NH⁷⁺ at a bond length of 0.3, 4fδ state: a lower bound for an excited state, by cutting at its nodes

An electron moves around two fixed nuclei on the z axis: A, of charge 7, at z = −0.15, and B, of charge 1, at z = 0.15. Its distances are a from A and b from B. In atomic units, without the constant Coulomb energy between A and B,
  H = −∇²/2 + V, with V = −7/a − 1/b.
Use the prolate spheroidal coordinates λ = 10(a + b)/3 and μ = 10(a − b)/3, and let p = λ² − μ², so that λ ≥ 1, −1 ≤ μ ≤ 1 and V = 40μ/p − 160λ/(3p). The eigenfunctions with angular momentum 2 about the axis can be taken to be (x + iy)² times a function of λ times a function of μ. E is the energy of the one with no nodes in λ and one node in μ, named here by its united-atom limit. Numerically, E ≈ −1.99992 (computed). The task is to prove E ≥ −2.001 without a basis set.

With the factor (x + iy)² taken out, 0.045p(H + 2.001) acts as the sum of
  L = −(λ² − 1)∂²/∂λ² − 6λ∂/∂λ + 0.090045λ² − 2.4λ and
  M = −(1 − μ²)∂²/∂μ² + 6μ∂/∂μ + 1.8μ − 0.090045μ².
Let F be L's eigenvalue with no nodes, and G be M's with one node. If −2.001 is replaced by a higher energy, F + G falls, because p > 0, and it vanishes at E. So the claim is that F + G ≥ 0. Numerically F ≈ −5.96237 and G ≈ 5.96993, so the two lower bounds can afford to lose 0.00756 between them.

To bound an eigenvalue with n nodes, cut the range at any n points. Vanishing there is n conditions, so by the min–max principle the eigenvalue is at least the lowest of the pieces' own lowest eigenvalues, for functions that vanish at the cuts. Nothing is lost if the cuts are at the true nodes. By Barta's inequality, a piece's lowest eigenvalue is at least the infimum of w = Lφ/φ, or Mφ/φ, for any smooth φ that is positive inside it. Take φ to be exp(−S) times a factor that vanishes at the cuts, with separate coefficients in S on each piece. Each round works on one variable, and first tries moving its cuts, if any are free to move. If there are none, or that wins back too little of the loss, it adds a term instead. The terms to try are drawn at random from a short list, with some constants sized from the computed mean of λ. They are judged by the total over the pieces, since moving the cuts can share out a gain. Optimized values are only computed. The losses come from the printed numbers, as does the final percentage, which is rounded up.

λ needs no cut.
On λ ≥ 1, with φ = exp(−αλ),
  w = −α²(λ² − 1) + (6α − 2.4)λ + 0.090045λ².
The best choice is α ≈ 0.226, for which inf w ≈ −6.94.

First cut μ at the node of the united atom's spherical harmonic, μ = 0.
On −1 ≤ μ ≤ 0, with φ = −μ exp(−αμ),
  w = 2α(1 − μ²)/μ + 6 − α²(1 − μ²) + (1.8 − 6α)μ − 0.090045μ².
The best choice is α ≈ 0.000, for which inf w ≈ 4.11.
On 0 ≤ μ ≤ 1, with φ = μ exp(−αμ),
  w = 2α(1 − μ²)/μ + 6 − α²(1 − μ²) + (1.8 − 6α)μ − 0.090045μ².
The best choice is α ≈ 0.105, for which inf w ≈ 6.87.

Round 1. The bounds lose 0.98 on F and 1.9 on G, so work on G. The lowest piece is −1 ≤ μ ≤ 0. A piece's level rises as it shrinks, so adjust the cut numerically, towards equal bounds. Rounded, the new cut is at μ = −0.0746, and inf w on the pieces is 5.9440 and 5.9431.

Round 2. The bounds lose 0.98 on F and 0.027 on G, so work on F. The best S is about 0.226λ, for which w is −1.88, −4.81, −6.93, 11.25 and 150.71 at λ = 2, 6, 14, 35 and 77. Try another term in S:
  term | inf w
  ln(1 + λ) | −6.031
  1/(10 + λ) | −6.042
  λ² | not tried, as it would send w to −∞ for large λ
Keep ln(1 + λ), so that S = αλ + β ln(1 + λ).

Round 3. The bounds lose 0.069 on F and 0.027 on G, so work on F. The best S is about 0.30007λ − 1.066 ln(1 + λ), for which w is −4.757, −5.841, −6.017, −5.425 and −3.821 at λ = 2, 6, 14, 35 and 77. Try another term in S:
  term | inf w
  ln(λ) | −5.96783
  1/λ | −5.99494
  1/(1 + λ) | −5.96396
  1/(10 + λ) | −6.01610
Keep 1/(1 + λ), so that S = αλ + β ln(1 + λ) + γ/(1 + λ).

Round 4. The bounds lose 0.0016 on F and 0.027 on G, so work on G. An attempt to move the cut gains little. The piece whose bound is furthest below its own computed level is −0.0746 ≤ μ ≤ 1, where the best S is about 0.22506μ, for which w is 5.983, 5.981, 5.973, 5.963 and 5.951 at μ = 0, 0.2, 0.5, 0.7 and 0.9. Try another term in S:
  term | inf w on each piece
  μ² | 5.96818, 5.97115
  μ⁴ | 5.96427, 5.96578
  μ³ | 5.96615, 5.96806
Keep μ², which has the highest total, so that S = αμ + βμ².

The bounds are now about −5.96396 and 5.96818, whose sum is safely positive. So it is enough to prove F ≥ −5.966 and G ≥ 5.966. On each piece, try subsets of the terms, and keep the fewest that leave room for rounding. Round their coefficients one at a time, optimizing the rest again. With these rounded coefficients, each piece's inequality is one for a polynomial on an interval, and is proved by Bernstein subdivision:
  λ ≥ 1: φ = exp(−S) with S = 0.2996λ − 0.983 ln(1 + λ) + 1.1/(1 + λ) gives w ≥ −5.966
  −1 ≤ μ ≤ −0.0746: φ = (−0.0746 − μ) exp(−S) with S = 0.2247μ − 0.0023μ² gives w ≥ 5.966
  −0.0746 ≤ μ ≤ 1: φ = (0.0746 + μ) exp(−S) with S = 0.226μ − 0.003μ² gives w ≥ 5.966
Hence F + G ≥ 0, and E ≥ −2.001, which is within 0.055% of the computed E.